Weighted clusters for the transverse-field Ising antiferromagnet on the kagome lattice with centred triangles, J = (1, 1), h = 1.5

Spins 1/2 with Pauli matrices X, Y, Z sit on the infinite kagome lattice with centred triangles. Its 2D cell has five sites (A1 to A3, B1, B2), and A2(0,1) is A2 shifted by (0,1) cells. Each cell's twelve bonds form two symmetry classes:
class 1, J₁ = 1: A1–A2, A1–A2(0,1), A1–A3, A1–A3(−1,1), A2–A3, A2–A3(−1,0) (making a connected net)
class 2, J₂ = 1: A1–B1, A1–B2(0,1), A2–B1, A2–B2, A3–B1, A3–B2(1,0) (spokes, making a connected net)
H = Σ J ZᵢZⱼ − h Σ Xᵢ counts each bond once, with h = 1.5. Bound the ground-state energy per site, e.

Bounds are rounded outwards (lower ones down, upper ones up), and a tiny safety margin can shift even round values. Unless stated otherwise, gaps and percentages come from the printed numbers.

Let z₁, z₂ be the means of ⟨ZZ⟩ over each class and x(A), x(B) those of ⟨X⟩ over each letter's sites. Then e = 1.2 z₁ + 1.2 z₂ − 0.9 x(A) − 0.6 x(B). A site's X term anticommutes with its half of its bonds, of norm 3 at an A site and 1.5 at a B site. Their squares add, so e ≥ −(3/5)√(1.5² + 3²) − (2/5)√(1.5² + 1.5²) ≥ −2.8610.

Any state bounds e from above. These repeat a unit along the given cell vectors, perhaps with commuting or disjoint gates on top, so that interval arithmetic can evaluate them on the infinite lattice.
optimized unit | repeated by | e ≤
five unentangled spins | (1,0) (0,1) | −1.5266
five spins with 12 commuting gates exp(−iθSᶻSᶻ), one a bond, in local axes | (1,0) (0,1) | −1.7261
one 15-site cluster | (1,1) (1,−2) | −1.6938
one 15-site cluster joined by three 4-site gates | (1,0) (1,−3) | −1.7381

For Anderson's cluster bound, spread one cell's total couplings, 6 for z₁, 6 for z₂, −4.5 for x(A) and −3 for x(B), over the matching terms in a cluster, to make an operator W. Averaged over its symmetry copies, ⟨W⟩ = 5e in the ground state, so e ≥ λ/5 for its lowest eigenvalue λ. The weights can be tuned, and other terms added with weights that cancel over equivalent places, since neither changes that average. These are six of 49 clusters tried with tuned weights, each the best trade-off of bound and simplicity in its size range, except III, picked as a weaker contrast:
I, A1 with four of its six neighbours: A1, B1, A2, A3, A2(0,1)
II, A1 with its six neighbours: A1, B1, B2(0,1), A2, A3, A2(0,1), A3(−1,1)
III, B1 with its three neighbours and three further sites: B1, A1, A2, A3, B2, B2(1,0), B2(0,1)
IV, B1 with its three neighbours and five further sites: B1, A1, B2(0,1), A2, A3, A2(0,1), A3(−1,1), A2(1,0), A3(−1,0)
V, B1 with its three neighbours and seven further sites: B1, A1, A2, A3, B2, B2(1,0), A2(1,0), A3(−1,0), A1(0,−1), A1(1,−1), B2(0,1)
VI, B1 with its three neighbours and nine further sites: B1, A1, A2, A3, B2, B2(1,0), B2(0,1), A1(0,−1), A2(1,0), A2(0,1), A3(−1,0), A1(1,−1), A3(−1,1)

The table has certified lower bounds on e, with the number of free weights in brackets. The gap is from a row's best bound to the best trial state's energy, relative to that energy's magnitude, 1.7381.
cluster | sites | bonds by class | equal weights | tuned weights | added pair terms | added three-site terms | gap | seconds
I | 5 | 4+3 | −1.8710 | −1.8028 (8) | −1.7737 (18) | −1.7725 (42) | 2.0% | 0.2
II | 7 | 6+6 | −1.7955 | −1.7635 (3) | −1.7532 (7) | −1.7530 (16) | 0.86% | 0.5
III | 7 | 3+6 | −1.9046 | −1.8051 (2) | −1.7762 (4) | −1.7761 (6) | 2.2% | 0.3
IV | 9 | 8+6 | −1.8524 | −1.7619 (11) | −1.7511 (37) | −1.7507 (162) | 0.72% | 38
V | 11 | 9+10 | −1.8073 | −1.7529 (14) | −1.7458 (62) | not run | 0.44% | 13
VI | 13 | 12+12 | −1.7852 | −1.7478 (6) | −1.7457 (17) | not run | 0.44% | 19
On VI, tuned weights close 79% of the gap from −1.7852 and added pair terms 4.5%. The 5 sites of I beat the 7 of III by 0.0036.

Number the sites of V from 1 to 11. Each row's terms share its weight evenly.
for | terms | equal weight | mean in a ground state of that W | tuned weight
z₁ | 2–3, 2–4 | 4/3 | −0.222 | 1.82
z₁ | 3–4 | 2/3 | −0.223 | 1.32
z₁ | 3–8, 4–7 | 4/3 | −0.219 | 1.21
z₁ | 3–9, 4–10 | 4/3 | −0.219 | 1.21
z₁ | 7–10, 8–9 | 4/3 | −0.198 | 0.44
z₂ | 1–2 | 0.6 | −0.163 | 0.8
z₂ | 1–3, 1–4 | 1.2 | −0.164 | 2.28
z₂ | 2–11 | 0.6 | −0.423 | 0.02
z₂ | 3–5, 4–6 | 1.2 | −0.169 | 1.46
z₂ | 5–8, 6–7 | 1.2 | −0.160 | 0.72
z₂ | 5–9, 6–10 | 1.2 | −0.160 | 0.72
x(A) | 2 | −9/14 | 0.812 | −0.24
x(A) | 3, 4 | −9/7 | 0.798 | −4.2
x(A) | 7, 8 | −9/7 | 0.898 | −0.03
x(A) | 9, 10 | −9/7 | 0.898 | −0.03
x(B) | 1 | −0.75 | 0.919 | −1.52
x(B) | 5, 6 | −1.5 | 0.923 | −1.48
x(B) | 11 | −0.75 | 0.904 | 0
Equal weights let z₂ be −0.423 on 2–11 but −0.160 on the equivalent 5–8. Tuning gives these two terms the weights 0.020 and 0.36, and both means become −0.152 in a mixture of the tuned W's lowest states. With these rounded weights, interval Cholesky factorization proves W ≥ −8.7645, so e ≥ −1.7529.

That optimum still tells apart operators that the lattice makes equivalent. Added terms equalize the sets (a), (b) and (c) in turn, each the best of up to four tried, using ten of the 48 further free weights.
set | added terms | mean just before its turn | weight
(a) | Y₁Y₂ | 0.245 | 0.2
(a) | Y₁Y₃, Y₁Y₄ | 0.211 | −0.12
(a) | Y₂Y₁₁ | 0.072 | −0.15
(a) | Y₃Y₅, Y₄Y₆ | 0.203 | −0.42
(a) | Y₆Y₇, Y₅Y₈ | 0.241 | 0.22
(a) | Y₅Y₉, Y₆Y₁₀ | 0.241 | 0.27
(b) | Y₂Y₇, Y₂Y₈ | −0.177 | −0.05
(b) | Y₄Y₉, Y₃Y₁₀ | −0.029 | 0.05
(c) | Y₂Y₃, Y₂Y₄ | 0.216 | 0.13
(c) | Y₃Y₄ | 0.195 | −0.01
(c) | Y₃Y₈, Y₄Y₇ | 0.205 | −0.03
(c) | Y₃Y₉, Y₄Y₁₀ | 0.193 | −0.14
(c) | Y₈Y₉, Y₇Y₁₀ | 0.295 | 0.05
The 18 earlier weights are now 2.05, 1.28, 1.13, 1, 0.54, 0.95, 2.08, −0.06, 1.14, 0.94, 0.95, −0.38, −3.89, −0.13, −0.1, −1.32, −1.6, −0.08. With this rounding, W ≥ −8.7408, so e ≥ −1.7482, a gain of 0.0047. With unrounded weights, the three steps bring 66%, 18% and 16% of the gain. The table's −1.7458 comes from a separate certificate, with all 62 free weights tuned to seven decimals.

The best lower bound is the table's entry for VI with added pair terms, whose certificate isn't printed. So −1.7457 ≤ e ≤ −1.7381, which is 0.2115 to 0.2191 below the unentangled state's −1.5266. Diagonalizing 15 sites with periods (1,1) (1,−2) gives an uncertified −1.7448.
uncertified mean | optimum of cluster VI | best trial state | difference × coefficient in e
z₁ | −0.1772 | −0.1550 | 0.0266
z₂ | −0.1551 | −0.1656 | −0.0126
x(A) | 0.8707 | 0.8823 | −0.0104
x(B) | 0.9387 | 0.9322 | 0.0039
The last column adds up to 0.0075, which differs from cluster VI's gap of 0.0076 owing to rounding.

Retuning cluster V, without added terms, at other values of h gives these bounds, beside its uncertified means:
h | e ≥ | z₁ | z₂ | x(A) | x(B)
0 | −0.8001 | −0.33 | −0.33 | 0.00 | 0.00
0.5 | −0.9502 | −0.29 | −0.25 | 0.54 | 0.69
1 | −1.3201 | −0.23 | −0.18 | 0.79 | 0.89
2 | −2.2097 | −0.16 | −0.13 | 0.91 | 0.96
2.5 | −2.6790 | −0.14 | −0.12 | 0.93 | 0.97
3.5 | −3.6384 | −0.11 | −0.10 | 0.96 | 0.98
Used as a trial state at another h, the original ground state has energy e + (−0.6 x(A) − 0.4 x(B))(h − 1.5), which can't be below that row's bound. Since e ≤ −1.7381, h = 2.5 gives 0.6 x(A) + 0.4 x(B) ≤ (−2.6790 + 1.7381)/(−1) ≤ 0.941 and h = 1 gives 0.6 x(A) + 0.4 x(B) ≥ (−1.3201 + 1.7381)/0.5 ≥ 0.836.